Keeping one direction of a positive remainder for a quartic single well

(a) A particle on the line has H = −d²/dx² + V with V = 2x⁴ − 2x³ − 2x (ħ²/2m = 1). E₀ is its lowest energy. Compare V with a solvable potential, then improve that bound by the Cauchy–Schwarz inequality.
(b) As in (a), with V = 2x⁴ − 2x³ − 9x.

Bounds are rounded outwards (lower ones down, upper ones up). Percentages come from the rounded numbers as printed.

(a) With the harmonic potential V₀ = 4x² − 4x, H₀ has levels eₙ = 2(2n + 1) − 1. It has φ = e^(−(x − 1/2)²) at energy e₀ = 1 and a gap Δ = 4 above it. The remainder P = V − V₀ + 3 is nonnegative,
  V − V₀ + 3 = 2x⁴ − 2x³ − 4x² + 2x + 3 = 2(x² − x/2 − 7/6)² + (1/6)(x − 1)² + 1/9 ≥ 0
and dropping it gives E₀ ≥ 1 − 3 = −2.

Keep instead P ≥ |Pφ⟩⟨Pφ|/⟨P⟩ and H₀ ≥ e₀ + Δ(1 − |φ⟩⟨φ|). Their sum exceeds e₀ by at least the lower eigenvalue δ of a 2 × 2 matrix on the span of φ and Pφ, with trace Δ + ⟨P²⟩/⟨P⟩ and determinant Δ⟨P⟩. Averaging over the normalized φ², x is Gaussian with mean 1/2 and variance 1/4, so ⟨x⟩ = 1/2, ⟨x²⟩ = 1/2, ⟨x³⟩ = 1/2, ⟨x⁴⟩ = 5/8, ⟨x⁵⟩ = 13/16, ⟨x⁶⟩ = 19/16, ⟨x⁷⟩ = 29/16 and ⟨x⁸⟩ = 191/64. Then
  ⟨P⟩ = ⟨2x⁴ − 2x³ − 4x² + 2x + 3⟩ = 5/4 − 1 − 2 + 1 + 3 = 9/4
  ⟨P²⟩ = ⟨4x⁸ − 8x⁷ − 12x⁶ + 24x⁵ + 20x⁴ − 28x³ − 20x² + 12x + 9⟩ = 191/16 − 29/2 − 57/4 + 39/2 + 25/2 − 14 − 10 + 6 + 9 = 99/16
  trace = 4 + (99/16)/(9/4) = 27/4 and determinant = 9
so E₀ ≥ −2 + δ = −2 + 27/8 − √((27/8)² − 9) = 11/8 − 3√17/8 > −0.18. From above, φ itself gives E₀ ≤ −2 + 9/4 = 1/4 = 0.25.

Take ψ = (1 − 3x/8)φ with φ = e^(−3(x − 1)²/4), so that ψ′/φ = 9x²/16 − 33x/16 + 9/8. Averaging over the normalized φ², x is Gaussian with mean 1 and variance 1/3, so ⟨x⟩ = 1, ⟨x²⟩ = 4/3, ⟨x³⟩ = 2, ⟨x⁴⟩ = 10/3, ⟨x⁵⟩ = 6 and ⟨x⁶⟩ = 104/9. Then
  norm = ⟨9x²/64 − 3x/4 + 1⟩ = 3/16 − 3/4 + 1 = 7/16
  kinetic = ⟨81x⁴/256 − 297x³/128 + 1413x²/256 − 297x/64 + 81/64⟩ = 135/128 − 297/64 + 471/64 − 297/64 + 81/64 = 51/128
  potential = ⟨9x⁶/32 − 57x⁵/32 + 7x⁴/2 − 73x³/32 + 3x²/2 − 2x⟩ = 13/4 − 171/16 + 35/3 − 73/16 + 2 − 2 = −1/3
and E₀ ≤ (51/128 − 1/3)/(7/16) = 25/168 < 0.15.

So −0.18 ≤ E₀ ≤ 0.15, a gap of 16% of the zero-point energy (2.10). Numerically (uncertified) E₀ ≈ 0.104. On the same scale the lower bounds −2.00 and −0.18 miss it by 100% and 14%, and the upper bounds 0.25 and 0.15 by 7.0% and 2.2%. The projection recovers 87% of what dropping P lost.

(b) With the harmonic potential V₀ = 25x²/4 − 25x/2, H₀ has levels eₙ = (5/2)(2n + 1) − 25/4. It has φ = e^(−5(x − 1)²/4) at energy e₀ = −15/4 and a gap Δ = 5 above it. The remainder P = V − V₀ + 35/6 is nonnegative,
  V − V₀ + 35/6 = 2x⁴ − 2x³ − 25x²/4 + 7x/2 + 35/6 = 2(x² − x/2 − 17/10)² + (1/20)(x + 1)² + 1/300 ≥ 0
and dropping it gives E₀ ≥ −15/4 − 35/6 = −115/12.

Averaging over the normalized φ², x is Gaussian with mean 1 and variance 1/5, so ⟨x⟩ = 1, ⟨x²⟩ = 6/5, ⟨x³⟩ = 8/5, ⟨x⁴⟩ = 58/25, ⟨x⁵⟩ = 18/5, ⟨x⁶⟩ = 148/25, ⟨x⁷⟩ = 256/25 and ⟨x⁸⟩ = 2316/125. Then
  ⟨P⟩ = ⟨2x⁴ − 2x³ − 25x²/4 + 7x/2 + 35/6⟩ = 116/25 − 16/5 − 15/2 + 7/2 + 35/6 = 491/150
  ⟨P²⟩ = ⟨4x⁸ − 8x⁷ − 21x⁶ + 39x⁵ + 2323x⁴/48 − 805x³/12 − 182x²/3 + 245x/6 + 1225/36⟩ = 9264/125 − 2048/25 − 3108/25 + 702/5 + 67367/600 − 322/3 − 364/5 + 245/6 + 1225/36 = 137503/9000
  trace = 5 + (137503/9000)/(491/150) = 284803/29460 and determinant = 491/30
so E₀ ≥ −115/12 + δ = −115/12 + 284803/58920 − √((284803/58920)² − 491/30) > −7.40. From above, φ itself gives E₀ ≤ −115/12 + 491/150 = −631/100 = −6.31.

Take ψ = (1 + x)φ with φ = e^(−3(x − 1)²/2), so that ψ′/φ = 4 − 3x². Averaging over the normalized φ², x is Gaussian with mean 1 and variance 1/6, so ⟨x⟩ = 1, ⟨x²⟩ = 7/6, ⟨x³⟩ = 3/2, ⟨x⁴⟩ = 25/12, ⟨x⁵⟩ = 37/12 and ⟨x⁶⟩ = 347/72. Then
  norm = ⟨x² + 2x + 1⟩ = 7/6 + 2 + 1 = 25/6
  kinetic = ⟨9x⁴ − 24x² + 16⟩ = 75/4 − 28 + 16 = 27/4
  potential = ⟨2x⁶ + 2x⁵ − 2x⁴ − 11x³ − 18x² − 9x⟩ = 347/36 + 37/6 − 25/6 − 33/2 − 21 − 9 = −1255/36
and E₀ ≤ (27/4 − 1255/36)/(25/6) = −506/75 < −6.74.

So −7.40 ≤ E₀ ≤ −6.74, a gap of 18% of the zero-point energy (3.57). Numerically (uncertified) E₀ ≈ −6.854. On the same scale the lower bounds −9.59 and −7.40 miss it by 77% and 15%, and the upper bounds −6.31 and −6.74 by 15% and 3.2%. The projection recovers 80% of what dropping P lost.